Ising model on the stretched triangular lattice, with J₁, J₂, J₄ and J₅

The infinite stretched triangular lattice consists of the integer points (x, y) with x + y even, with metric R² = x² + 5y². Each site has a spin σ = ±1, and H = Σ J σᵢσⱼ, counting each pair once, with couplings labelled by symmetry class.

class | R² | example | pairs per site
1 | 4 | (0,0) to (2,0) | 1
2 | 6 | (0,0) to (1,1) | 2
4 | 16 | (0,0) to (4,0) | 1
5 | 20 | (0,0) to (0,2) | 1

Bound the ground-state energy per site, E₀, for (J₁, J₂, J₄, J₅) = (3, 3, 2, 2), (4, −2, 3, 4), (3, 1, 2, −2), (4, −3, 1, −1) and (−8, 2, 2, 3).

With spatial averages C = ⟨σᵢσⱼ⟩, the energy per site is E = J₁C₁ + 2J₂C₂ + J₄C₄ + J₅C₅. An inequality that holds in every state of a small cluster can be averaged over all the cluster's symmetry images. That makes it a linear constraint on these moments in any configuration, periodic or not. Below, a, b, c, … are the values on a cluster's sites, in order, and brackets give the classes of their pairs. Each step adds a constraint that the last optimum violates, and minimizes E again. The steps were picked from a wider search, with the final certificate known.

For (3, 3, 2, 2), E = 3C₁ + 6C₂ + 2C₄ + 2C₅. Term by term, E ≥ −13 at the moments (C₁, C₂, C₄, C₅) = (−1, −1, −1, −1).
On the triangle a (0,0), b (2,0), c (1,1) [ab in class 1; ac, bc in 2], ⟨(a+b+c)²⟩ = 3 + 2C₁ + 4C₂ ≥ 1, as the sum is odd, so L₁ = 1 + C₁ + 2C₂ ≥ 0. It was −2 at the last optimum; now linear programming gives E ≥ −7 at (−1, 0, −1, −1).
On the straight row a (−2,0), b (0,0), c (2,0) [ab, bc in 1; ac in 4], (a+b+c)² ≥ 1 gives L₂ = 1 + 2C₁ + C₄ ≥ 0. It was −2, but (0, −1/2, −1, −1) still reaches −7.
On (0,0), (1,1), (0,2) [ab, bc in 2; ac in 5], (a+b+c)² ≥ 1 gives L₃ = 1 + 2C₂ + C₅ ≥ 0. It was −1; now E ≥ −5 at (0, −1/2, −1, 0).
The certificate is E + 5 = L₁ + L₂ + 2L₃ + (1 + C₄), in which no term is negative. From above, a search of periodic cells suggests σ = −1 only where 3x − y ≡ 0, 2 mod 8 (4-site cell). Per cell 2 of 4, 6 of 8, 4 of 4 and 2 of 4 pairs are antiparallel, which matches the optimum, so E₀ = −5.
Relative to the ordering energy (a uniformly random configuration’s energy minus this one’s), 5, the gap went 160%, 40%, 40%, 0, and dropping one constraint reopens it to 20% (L₁), 40% (L₂) or 40% (L₃). For general couplings the multipliers are J₂ − J₅ on L₁, (J₁ − J₂ + J₅)/2 on L₂, J₅ on L₃ and (J₂ + 2J₄ − J₁ − J₅)/2 on (1 + C₄). Varying J₅ alone, the proof holds for 0 ≤ J₅ ≤ 3. Below 0 the structure is beaten by σ = −1 only where x ≡ 0, 1, 3, 6 mod 8 (8-site cell), with moments (0, −1/2, −1, 1). Above 3 it is beaten by σ = −1 only where x + 2y ≡ 0, 1, 2, 3 mod 8 (8-site cell), with moments (0, 0, −1, −1).

For (4, −2, 3, 4), E = 4C₁ − 4C₂ + 3C₄ + 4C₅. With L₁ to L₃, E ≥ −11 at (0, 1, −1, −1).
On the sites of L₃, (a−b+c)² ≥ 1 gives L₄ = 1 − 2C₂ + C₅ ≥ 0. It was −2; now E ≥ −7 at (0, 0, −1, −1).
The certificate is E + 7 = 2L₂ + 2L₄ + (1 + C₄) + 2(1 + C₅). Take σ = −1 only where x + 2y ≡ 0, 1, 2, 3 mod 8 (8-site cell). Per cell 4 of 8, 8 of 16, 8 of 8 and 8 of 8 pairs are antiparallel, which matches the optimum, so E₀ = −7.
Relative to the ordering energy, 7, the gap went 57%, 0, and dropping one constraint reopens it to 57% (L₂) or 57% (L₄). The simpler choice of σ = −1 only where x − y ≡ 0 mod 4 (2-site cell) has moments (−1, 0, 1, −1), so the certificate's nonzero term is 1 + C₄ = 2, and it lies 2 above the lower bound.

For (3, 1, 2, −2), E = 3C₁ + 2C₂ + 2C₄ − 2C₅. With L₁ to L₄, E ≥ −5 at (0, −1/2, −1, 1).
The certificate is E + 5 = L₁ + L₂ + (1 + C₄) + 2(1 − C₅). Take σ = −1 only where x ≡ 0, 1, 3, 6 mod 8 (8-site cell). Per cell 4 of 8, 12 of 16, 8 of 8 and 0 of 8 pairs are antiparallel, which matches the optimum, so E₀ = −5.
Relative to the ordering energy, 5, dropping one constraint reopens the gap to 20% (L₁) or 40% (L₂). As C₂ = −1/2 + (1/2)L₁ − (1/4)L₂ + (1/4)(1 + C₄), any configuration within ε of E₀ has −1/2 − (1/4)ε ≤ C₂ ≤ −1/2 + (1/2)ε.

For (4, −3, 1, −1), E = 4C₁ − 6C₂ + C₄ − C₅. With L₁ to L₄, E ≥ −10 at (−1, 1, 1, 1).
On the sites of L₁, (a+b−c)² ≥ 1 gives L₅ = 1 + C₁ − 2C₂ ≥ 0. It was −2; now E ≥ −5 at (0, 1/2, −1, 1).
The certificate is E + 5 = (1/2)L₂ + 3L₅ + (1/2)(1 + C₄) + (1 − C₅). Take σ = −1 only where x ≡ 0, 1, 2, 3 mod 8 (8-site cell). Per cell 4 of 8, 4 of 16, 8 of 8 and 0 of 8 pairs are antiparallel, which matches the optimum, so E₀ = −5.
Relative to the ordering energy, 5, the gap went 100%, 0, and dropping one constraint reopens it to 20% (L₂) or 100% (L₅). For general couplings the multipliers are (J₁ + J₂)/2 on L₂, −J₂ on L₅, (2J₄ − J₁ − J₂)/2 on (1 + C₄) and −J₅ on (1 − C₅). Varying J₄ alone, the proof holds for J₄ ≥ 1/2. Below 1/2 the structure is beaten by σ = −1 only where x ≡ 0, 1 mod 4 (4-site cell), with moments (−1, 0, 1, 1).

For (−8, 2, 2, 3), E = −8C₁ + 4C₂ + 2C₄ + 3C₅. With L₁ to L₅, E ≥ −13 at (1, 0, −1, −1).
On the sites of L₂, (a−b+c)² ≥ 1 gives L₆ = 1 − 2C₁ + C₄ ≥ 0. It was −2; now E ≥ −9 at (1, 0, 1, −1).
The certificate is E + 9 = 2L₃ + 2L₆ + 4(1 − C₁) + (1 + C₅). Take σ = −1 only where y ≡ 0, 1 mod 4 (4-site cell). Per cell 0 of 4, 4 of 8, 0 of 4 and 4 of 4 pairs are antiparallel, which matches the optimum, so E₀ = −9.
Relative to the ordering energy, 9, the gap went 44%, 0, and dropping one constraint reopens it to 44% (L₃) or 44% (L₆). The simpler choice of σ = −1 only where x ≡ 0 mod 2 (2-site cell) has moments (1, −1, 1, 1), so the certificate's nonzero term is 1 + C₅ = 2, and it lies 2 above the lower bound.

The searches whose results were kept took 0.5 s.